Delsarte–Yudin bounds for 37 particles on a circle with the soft-core repulsion 1/(1 + (r/0.6)⁶)

N = 37 classical particles lie on the unit circle in ℝ², and r is the chord between two. The energy E sums 1/(1 + (r/0.6)⁶) over all 666 pairs, and E₀ is its minimum. Particles may coincide.

Bounds are rounded outwards (lower ones down, upper ones up). Gaps and the slack on the trial come from the printed bounds, and shares of the slack are rounded so that they add up.

Write 1/(1 + (r/0.6)⁶) as f(t), with t = x·y = 1 − r²/2. For a pair at the angle θ put P_k(t) = cos kθ. By the addition theorem, each structure factor S_k = 1 + (2/37) Σ_pairs P_k(t) is a sum of squares. For h = Σ c_k P_k,
E = 684.5 c₀ − 18.5 h(1) + Σ_pairs (f − h) + 18.5 Σ_(k≥1) c_k S_k,
so E₀ ≥ 684.5 c₀ − 18.5 h(1) if h ≤ f and c₁, c₂, … ≥ 0. Numerically f = 0.205 + 0.371 P₁ + 0.279 P₂ + 0.170 P₃ + 0.0749 P₄ + 0.00829 P₅ − 0.0273 P₆ − 0.0378 P₇ − 0.0328 P₈ + … The negative P₆ term rules out h = f.

Linear programs find h, and interval arithmetic proves h ≤ f. The dual optimum (uncertified) gives a particle w partners at each contact point t, and its first negative S_k shows the least degree worth trying next.
degree | t (w) with w ≥ 0.01 | f(t) | lower bound | next S_k ≤ −0.002 (k ≤ 37) | seconds
1 | −0.028 (36) | 0.005 | 3.5 | S₂ = −35 | 0.05
2 | −1 (12.2), 0.471 (23.8) | 0.001, 0.038 | 16.8 | S₃ = −35 | 0.05
3 | −0.711 (18.3), 0.682 (17.7) | 0.001, 0.154 | 50.5 | S₄ = −35 | 0.04
4 | −1 (7.2), −0.351 (14.1), 0.711 (12.4), 1 (2.3) | 0.001, 0.002, 0.195, 1 | 88.3 | S₅ = −27 | 0.05
5 | −0.888 (11.2), −0.149 (10.9), 0.678 (10.1), 1 (3.8) | 0.001, 0.004, 0.149, 1 | 98.15 | S₆ = −10 | 0.05
7 | −1 (3.5), −0.8 (8.6), −0.138 (9.8), 0.651 (10.1), 1 (4.1) | 0.001, 0.001, 0.004, 0.121, 1 | 99.076 | S₉ = −14 | 0.07
9 | −0.947 (6.9), −0.712 (5.4), −0.129 (9.4), 0.65 (10.1), 1 (4.1) | 0.001, 0.001, 0.004, 0.12, 1 | 99.121 | S₁₀ = −11 | 0.09
12 | −1 (1.2), …, −0.188 (9.3), 0.188 (0.83), 0.645 (10.1), 1 (4.2) | 0.001, …, 0.003, 0.011, 0.115, 1 | 99.260 | S₁₃ = −7.1 | 0.09
37 | −0.998 (0.22), …, 0.352 (0.12), 0.51 (0.51), 0.641 (9.8), 1 (4.2) | 0.001, …, 0.021, 0.047, 0.112, 1 | 99.324 | – | 0.2

The best of 300 descents puts the particles on 7 sites, to within r = 0.02: 2 sites holding 6 and 5 sites holding 5. Pairs of sites lie at t = −0.905 (×3), −0.904 (×2), −0.892 (×2), −0.246 (×2), −0.219 (×2), −0.218 (×2), −0.190 (×1), 0.614 (×4), 0.636 (×3). Its S_k start 0.0025, 0.053, 0.034, 0.057, 0.21, 0.046, 37, 0.011. Its verified energy gives 99.324 ≤ E₀ ≤ 99.928. Random positions average 136.57, so the correlation energy (the amount that the upper bound saves) is 36.64. Relative to the correlation energy, the gap is 263% at degree 1, 227% at 2, 135% at 3, 32% at 4, 4.9% at 5, 2.3% at 7, 2.2% at 9, 1.8% at 12 and 1.6% at 37.

A short certificate is exactly
h = 0.17172 + 0.3135 P₁ + 0.2416 P₂ + 0.1557 P₃ + 0.0807 P₄ + 0.0304 P₅ + 0.0062 P₆,
with h ≤ f proved on 22 subintervals. It has h(1) = 0.99982 against f(1) = 1, so E₀ ≥ 99.045. Its slack on the trial is 0.883. From unrounded values, the S_k supply 63.3% of that, including S₂ (26.8%), S₃ (11.0%), S₄ (9.7%) and S₅ (13.6%). The table shares out the rest, assigning the trial's pairs to the nearest local minimum of f − h.
t | P₁, P₂, P₃, P₄, P₅, P₆ | f | h | pairs | share of slack
−1 | −1, 1, −1, 1, −1, 1 | 0.00073 | 0.00062 | 136 | 2.9%
−0.804 | −0.804, 0.293, 0.333, −0.828, 0.999, −0.778 | 0.00099 | 0.00097 | 60 | 1.1%
−0.137 | −0.137, −0.962, 0.401, 0.853, −0.634, −0.679 | 0.00395 | 0.00395 | 195 | 6.1%
0.651 | 0.651, −0.152, −0.849, −0.954, −0.392, 0.443 | 0.12064 | 0.12061 | 195 | 25.0%
1 | 1, 1, 1, 1, 1, 1 | 1.00000 | 0.99982 | 80 | 1.6%

The same h gives E₀ ≥ 0.08586N² − 0.49991N for every N.
N | lower | trial's sites × occupancy | upper
35 | 87.68 | 1×6 + 5×5 + 1×4 | 88.76
36 | 93.27 | 2×6 + 4×5 + 1×4 | 94.72
37 | 99.045 | 2×6 + 5×5 | 99.928
38 | 104.98 | 3×6 + 4×5 | 106.00
39 | 111.09 | 4×6 + 3×5 | 112.12

Must particles come close? If all pairs have r ≥ r₀, h ≤ f is only needed there, and degree 37 gives E ≥ 99.433 for r₀ = 0.02 and E ≥ 100.033 for r₀ = 0.05. The last exceeds the upper bound, so every ground state has a pair with r < 0.05.